Diffusion coefficient of a two-lane exclusion process

Each site of an infinite chain is a rung, with no particle (0), one in the upper (U) or lower (L) lane, or both (2). Strings of adjacent sites change at these rates:
U0 ⇌ 0U: 2 both ways
UL ⇌ 02: 1/2 both ways
20 ⇌ LU: 1/2 both ways
2L ⇌ L2: 1/8 both ways
L0 ⇌ 0L: 1 both ways
LU ⇌ 02: 1/4 both ways
20 ⇌ UL: 1/4 both ways
2U ⇌ U2: 1/16 both ways
U ⇌ L: 1 both ways
In equilibrium the sites are independent, and 0, U, L, 2 have probabilities 1/4, 1/4, 1/4, 1/4. Particles are conserved, so there is no gap: if nothing else is conserved, hydrodynamics predicts that a wave of small wave number k relaxes at the rate Dk². Bound the Green–Kubo coefficient D.

Bounds are rounded outwards (lower ones down, upper ones up). Percentages come from the printed bounds, and the one after “at least” is rounded down.

The density is 1, and the particle number's variance per site is χ = 1/2. By the Varadhan–Spohn formula, Dχ is the infimum of ΣPc(d + δG)². The sum is over the forward moves, of probability P, rate c and particle displacement d, and δG is the change in any weighted count G of local patterns. G = 0 gives Dχ ≤ (1/16)(2) + (1/16)(1/2) + (1/16)(1/2) + (1/16)(1/8) + (1/16) + (1/16)(1/4) + (1/16)(1/4) + (1/16)(1/16) = 75/256, so D ≤ 75/128.

Upper bounds. Let N count a pattern, with * for any site. Scaling one count optimally removes b²/A, where b = ΣPc·d·δG and A = ΣPc·δG². For G = N(2U) − N(U2), the flux Pc splits by (d, δG), apart from (0, 0), as (0, −1): 3/64, (0, 1): 3/64, (1, −2): 9/1024, (1, −1): 31/512, (1, 0): 395/2048, (1, 1): 31/1024, (1, 2): 1/2048. The distinct gains from a pattern of up to 2 sites that contains no 0, alone or less its mirror image:
G | b | A | D ≤
N(UL) | 9/1024 | 225/1024 | 0.5853
N(U2) | 3/128 | 241/2048 | 0.5767
N(L2) | 3/1024 | 27/256 | 0.5858
N(LU) − N(UL) | −9/512 | 631/2048 | 0.5840
N(2U) − N(U2) | −3/64 | 227/1024 | 0.5662
N(2L) − N(L2) | −3/512 | 389/2048 | 0.5856
Together, N(2U) − N(U2), N(2L) − N(L2) and N(LU) − N(UL) have A = [[454,−234,−168], [−234,389,193], [−168,193,631]]/2048 and b = (−3/64, −3/512, −9/512). The weights −A⁻¹b = (0.344, 0.194, 0.0895) remove b·A⁻¹b, and give D ≤ 0.5483.

Lower bounds. Take other reversible rates a, of either sign, on the same moves, such that forward minus backward rates in a window equal h(window less its last site) − h(window less its first). Then ΣPa·δG = 0 for every G, and Cauchy–Schwarz gives Dχ ≥ (ΣPad)²/Σ(Pa²/c).
With each rule padded to 2 sites (an odd extra site goes on the right), take a = 12 for U0→0U, 7 for UL→02, 7 for 20→LU, 2 for 2L→L2, 10 for L0→0L, 5 for LU→02, 5 for 20→UL, and otherwise 0. Then h = 12[U] + 10[L] + 12[2], where brackets test a pattern. So Dχ ≥ (3)²/(75/2), and D ≥ 12/25.

Optimizing over all patterns, or all such rates, within a window:
sites | independent choices of a | D ≥ | D ≤ | seconds
2 | 4 | 0.4800 | 0.5483 | <0.01
3 | 10 | 0.5030 | 0.5428 | 0.07
4 | 51 | 0.5359 | 0.5419 | 1
5 | 192 | 0.5380 | – | 3

So 0.5380 ≤ D ≤ 0.5419, a width of 0.72% of the upper bound. The uncorrelated estimate G = 0 is too high by at least 8.1%. With the same rates at other densities (a on 4 sites, G on 3):
density | bound from G = 0 | D ≥ | D ≤
1/5 | 1.284 | 1.263 | 1.270
1/2 | 0.9903 | 0.9450 | 0.9549
3/2 | 0.2872 | 0.2661 | 0.2676
9/5 | 0.1585 | 0.1537 | 0.1540